A particle in a polyomino of 16 squares with one partition

· · · · · A
B C D E F G
H I J K L ·
M N O P · ·

A to P are unit squares. A wall of zero thickness stands between B and H. Bound the lowest eigenvalue λ of the continuum −∇² in the lettered region, with ψ = 0 on its walls. Where is the coarse lower bound's slack?

Bounds are rounded outwards (lower ones down, upper ones up). Gaps come from the printed bounds.

Enlarging the region lowers λ, so the enclosing 6×4 box gives λ ≥ π²(1/36 + 1/16) ≥ 0.8910. Rounding it into a disc of the same area 16 also lowers it (Faber–Krahn), so λ ≥ 2.4048²π/16 ≥ 1.135. Along a wall-to-wall chord of length ℓ, the kinetic energy is at least π²/ℓ² per unit probability. Summed over the axis-parallel chords through a point, 1/ℓ² is 1/36 + 1/9 = 5/36 in C, D and E; 1/25 + 1/9 = 34/225 in I, J and K; 1/16 + 1/9 = 25/144 in N, O and P; 1/36 + 1/4 = 5/18 in F and G; 1/25 + 1/4 = 29/100 in H and L; 1/16 + 1/4 = 5/16 in M; and no less in A and B. So λ ≥ 5π²/36 ≥ 1.370.

The inscribed 3×3 rectangle CDEIJKNOP gives λ ≤ 2π²/9 ≤ 2.194. A better trial state mixes the normalized ground states of four rectangles, each extended by zero: u₁ on CDEIJKNOP (3×3, level 2.194), u₂ on CDEFIJKL (4×2, level 3.085), u₃ on HIJKMNOP (4×2, level 3.085) and u₄ on HIJKL (5×1, level 10.27). Where they overlap, (∫uᵢuⱼ, ∫∇uᵢ·∇uⱼ) is (0.722, 1.24) for u₁u₂ and u₁u₃; (0.649, 0.967) for u₁u₄; (0.240, −0.533) for u₂u₃; (0.559, 1.59) for u₂u₄ and u₃u₄. These are rounded to the safe side, and ψ = 9u₁ + 10u₂ + 10u₃ − u₄ has ∫ψ² ≥ 555.878 and ∫|∇ψ|² ≤ 1063.778, so λ ≤ 1.914.

Hersch's method gives each shared edge its own number p, and adds p∫ψ² over that edge to the energy on one side and −p∫ψ² on the other, which changes nothing in total. Each square then separates into intervals with these Robin coefficients at their ends (∞ at walls), and λ is at least the lowest square's level. The table gives each interval's two coefficients and its ground state, with rounded constants and coordinates measured within the square, and adds up the exact levels, each rounded down.

square | x ends: ground state | y ends: ground state | level ≥
A | (∞, ∞): sin(πx) | (−2.88, ∞): sinh(2.86(1−y)) | 9.869 − 8.187 = 1.682
B | (∞, −2.88): sinh(2.86x) | (∞, ∞): sin(πy) | −8.187 + 9.869 = 1.682
C | (2.88, −0.3): sin(0.946x + 0.32) | (−0.72, ∞): sin(0.891(1−y)) | 0.895 + 0.794 = 1.689
D | (0.3, 0.26): cos(0.731x − 0.39) | (−0.58, ∞): sin(1.08(1−y)) | 0.534 + 1.159 = 1.693
E | (−0.26, 0.83): sin(0.545(1−x) + 0.58) | (−0.49, ∞): sin(1.18(1−y)) | 0.296 + 1.382 = 1.678
F | (−0.83, 2.13): sinh(0.573(1−x) + 0.28) | (−0.22, ∞): sin(1.42(1−y)) | −0.329 + 2.007 = 1.678
G | (−2.13, ∞): sinh(2.06(1−x)) | (∞, 2.88): sin(2.44y) | −4.253 + 5.948 = 1.695
H | (∞, −1.51): sinh(1.30x) | (0.5, ∞): sin(1.84(1−y)) | −1.696 + 3.373 = 1.677
I | (1.51, −0.28): sin(0.752x + 0.46) | (0.51, 0.72): cos(1.05y − 0.45) | 0.565 + 1.106 = 1.671
J | (0.28, 0.35): cos(0.773x − 0.35) | (0.61, 0.58): cos(1.04y − 0.53) | 0.597 + 1.080 = 1.677
K | (−0.35, 1.37): sin(0.633(1−x) + 0.43) | (0.99, 0.49): cos(1.13y − 0.72) | 0.400 + 1.275 = 1.675
L | (−1.37, ∞): sinh(1.09(1−x)) | (∞, 0.22): sin(1.70y) | −1.196 + 2.888 = 1.692
M | (∞, −0.89): sin(0.568x) | (∞, −0.5): sin(1.17y) | 0.322 + 1.358 = 1.680
N | (0.89, −0.25): sin(0.585x + 0.58) | (∞, −0.51): sin(1.15y) | 0.342 + 1.333 = 1.675
O | (0.25, 0.38): cos(0.771x − 0.31) | (∞, −0.61): sin(1.04y) | 0.594 + 1.082 = 1.676
P | (−0.38, ∞): sin(1.28(1−x)) | (∞, −0.99): sin(0.173y) | 1.645 + 0.029 = 1.674

Hence λ ≥ 1.671, set by I. Subdividing tightens this. Each row below uses the optimal p on its grid for the lower bound, and Rayleigh–Ritz with piecewise biquadratic functions for the upper one. Graded parts grow as 1:3:5:… from both ends.

parts per side | numbers p | functions | lower | upper | gap/upper | time
1 | 21 | 43 | 1.678 | 1.781 | 5.8% | 7 ms
2 equal | 106 | 213 | 1.708 | 1.766 | 3.3% | 20 ms
4 equal | 468 | 937 | 1.729 | 1.760 | 1.8% | 50 ms
8 equal | 1960 | 3921 | 1.741 | 1.757 | 0.91% | 0.2 s
8 graded | 1960 | 3921 | 1.7474 | 1.7543 | 0.39% | 0.2 s
16 graded | 8016 | 16033 | 1.7515 | 1.7537 | 0.13% | 1.1 s

The certificate's 1.671 closes 78% of the gap between the chords' 1.370 and the upper bound 1.7537.

With undivided squares, the best p makes all 16 levels equal, and their Lagrange multipliers act as probabilities. On the best trial state the 16 inequalities have a total slack of 1.7537 − 1.678 ≈ 0.076. The shares, uncertified, are:

square | multiplier | trial probability | slack
J | 27.3% | 28.7% | 0.8%
I | 15.9% | 15.4% | 28.6%
K | 14.6% | 14.2% | 30.7%
D | 8.9% | 9.4% | 0.3%
O | 8.7% | 9.0% | 0.4%
N | 5.7% | 5.9% | 0.6%
E | 5.7% | 5.7% | 0.8%
C | 4.4% | 4.0% | 11.4%
P | 3.1% | 3.1% | 4.2%
H | 1.6% | 1.3% | 7.6%
L | 1.6% | 1.3% | 5.2%
F | 1.3% | 1.0% | 3.8%
M | 1.0% | 0.9% | 0.4%
B | 0.1% | 0.1% | 4.5%
G | 0.1% | <0.1% | 0.7%
A | <0.1% | <0.1% | <0.1%